Forces and potentials from energy bounds for ¹Σ⁺ and ³Σ⁺ in LiHeH₂⁵⁺ (line, R = 1.25 bohr)

Two electrons move in the continuum around fixed nuclei: Li, H(1), H(2) and He lie on a line in that order, with spacing R, where R = 1.25. In atomic units Ĥ = h₁ + h₂ + 1/r₁₂, with h = −∇²/2 − 3/r_Li − 1/r_H(1) − 1/r_H(2) − 2/r_He. Energies omit the nuclear repulsion, 1/1.25 + 2/1.25 + 3/1.25 + 2/2.5 + 3/2.5 + 6/3.75 = 8.4. The point group is C∞v, of whose rotations about the z axis only multiples of 45° are used to sort the states. In each of the sectors ¹Σ⁺ (totally symmetric) and ³Σ⁺, the levels are E₀ ≤ E₁ ≤ …, with each multiplet counted once. What does an enclosure of E₀ prove about the exact state?

Bounds are rounded outwards (lower ones and ρ down, upper ones up), and the factor 2λ + 2c − s is rounded up. Relative widths come from the printed numbers.

Certified lower bounds on the levels of h include −6.267 (1σ), −4.223 (2σ), −3.713 (3σ) and −2.653 (4σ). Their sums bound the levels of Ĥ, as the repulsion is positive. Bazley's projection, 1/r₁₂ ≥ (Q r₁₂ Q)⁻¹ with Q spanned by the pairs of 24 orbitals, restores part of it:

sector | some low configurations without repulsion | Bazley's E₀ ≥ | Bazley's E₁ ≥
¹Σ⁺ | (1σ)² −12.534, 1σ 2σ −10.490, 1σ 3σ −9.980 | −11.005 | −10.145
³Σ⁺ | 1σ 2σ −10.490, 1σ 3σ −9.980, 1σ 4σ −8.920 | −10.152 | −9.422

A normalized ψ of K correlated Gaussians has λ = ⟨Ĥ⟩ and r = (Ĥ − λ)ψ. Even with half its kinetic energy, h is certified to stay above −13. So with T the electrons' kinetic energy and any s > 0, Ĥ + c ≥ (T + s)/2 for c = 26 + s/2. Given ρ ≤ E₁ and μ ≥ ⟨r|(Ĥ + c)⁻¹|r⟩, the weighted Temple inequality bounds λ − E₀ by ε = μ(ρ + c)/(ρ − λ). Where Bazley's bound on E₀ is closer, ε is the distance to that. The part χ of ψ orthogonal to the exact state lies above ρ and has ⟨χ|Ĥ − E₀|χ⟩ ≤ ε, so ‖χ‖² ≤ b = ε/(ρ − λ) and ⟨χ|T|χ⟩ ≤ τ = 2ε + (2λ + 2c − s)b. By hydrogen's inequality ⟨χ|1/r|χ⟩ ≤ ‖χ‖‖∇χ‖, its 1/r₁₂ is at most √(bτ), and its Σ1/r over both electrons twice that. For an operator A ≥ 0, √⟨A⟩ obeys the triangle inequality, so the exact mean lies between the two values (√⟨ψ|A|ψ⟩ ± √⟨χ|A|χ⟩)², once the larger is divided by 1 − b. Each step is rounded outwards, with μ covering the rounding of λ, and each ± has one more unit in its last digit for the rounding of the root before it.

¹Σ⁺ has ρ = −10.145, s = 5 and c = 28.5. Some smaller bases give:

K | λ | μ | ε | b | τ | √(T in ψ) ± √τ | exact T
32 | −10.8493 | 0.00200 | 0.0522 | 0.0742 | 2.36 | 2.66 ± 1.55 | [1, 20]
64 | −10.85007 | 0.000243 | 0.00633 | 0.00898 | 0.285 | 2.655 ± 0.535 | [4.4, 10.3]
128 | −10.850162 | 1.93×10⁻⁵ | 0.000503 | 0.000714 | 0.0227 | 2.655 ± 0.152 | [6.2, 7.9]

At K = 256 (66 s), λ = −10.8501688 and μ = 1.72×10⁻⁶. Rounding up, ε = 0.0000448, b = 0.0000448/0.7051688 = 6.36×10⁻⁵, τ = 2·0.0000448 + 30.30·6.36×10⁻⁵ = 0.00202 and √(bτ) = 0.000359.

A | mean in ψ | its root ± √(bound in χ) | exact mean | relative width
T | 7.04874 | 2.6549 ± 0.0451 | [6.81, 7.30] | 7.0%
1/r₁₂ | 1.50353 | 1.2262 ± 0.0191 | [1.457, 1.551] | 6.3%
Σ1/r_Li | 5.21550 | 2.2837 ± 0.0269 | [5.09, 5.34] | 4.8%
Σ1/r_H(1) | 1.78285 | 1.3352 ± 0.0269 | [1.71, 1.86] | 8.4%
Σ1/r_H(2) | 0.85875 | 0.9267 ± 0.0269 | [0.809, 0.910] | 12%
Σ1/r_He | 0.55716 | 0.7464 ± 0.0269 | [0.517, 0.599] | 15%

³Σ⁺ has ρ = −9.422, s = 5 and c = 28.5. Some smaller bases give:

K | λ | μ | ε | b | τ | √(T in ψ) ± √τ | exact T
32 | −10.1436 | 0.00538 | 0.0084 | 0.0117 | 0.388 | 2.493 ± 0.624 | [3.4, 9.9]
64 | −10.1458 | 0.000774 | 0.0062 | 0.00857 | 0.285 | 2.493 ± 0.535 | [3.8, 9.3]
128 | −10.14616 | 8.44×10⁻⁵ | 0.00223 | 0.00308 | 0.103 | 2.493 ± 0.322 | [4.7, 8.0]

At K = 256 (58 s), λ = −10.146191 and μ = 6.44×10⁻⁶. Rounding up, ε = 0.000170, b = 0.000170/0.724191 = 0.000235, τ = 2·0.000170 + 31.71·0.000235 = 0.00780 and √(bτ) = 0.00136.

A | mean in ψ | its root ± √(bound in χ) | exact mean | relative width
T | 6.21403 | 2.4928 ± 0.0885 | [5.78, 6.67] | 14%
1/r₁₂ | 0.32092 | 0.5665 ± 0.0370 | [0.280, 0.365] | 26%
Σ1/r_Li | 3.28901 | 1.8136 ± 0.0523 | [3.10, 3.49] | 12%
Σ1/r_H(1) | 1.38086 | 1.1751 ± 0.0523 | [1.26, 1.51] | 18%
Σ1/r_H(2) | 1.48950 | 1.2205 ± 0.0523 | [1.36, 1.63] | 18%
Σ1/r_He | 1.97188 | 1.4042 ± 0.0523 | [1.82, 2.13] | 16%

The total energy E is E₀ ∈ [λ − ε, λ] plus the centres' own 8.4. The virial theorem gives the force on a uniform stretch, −R dE/dR = E + ⟨T⟩:

state | E | E + ⟨T⟩ | dE/dR | the frame tends to
¹Σ⁺ | [−2.4503, −2.4501] | [4.3597, 4.8499] | [−3.88, −3.48] | expand
³Σ⁺ | [−1.7464, −1.7461] | [4.0336, 4.9239] | [−3.94, −3.22] | expand

The exact means are ordered as follows.
T: ³Σ⁺ < ¹Σ⁺
1/r₁₂: ³Σ⁺ < ¹Σ⁺
Σ1/r_Li: ³Σ⁺ < ¹Σ⁺
Σ1/r_H(1): ³Σ⁺ < ¹Σ⁺
Σ1/r_H(2): ¹Σ⁺ < ³Σ⁺
Σ1/r_He: ¹Σ⁺ < ³Σ⁺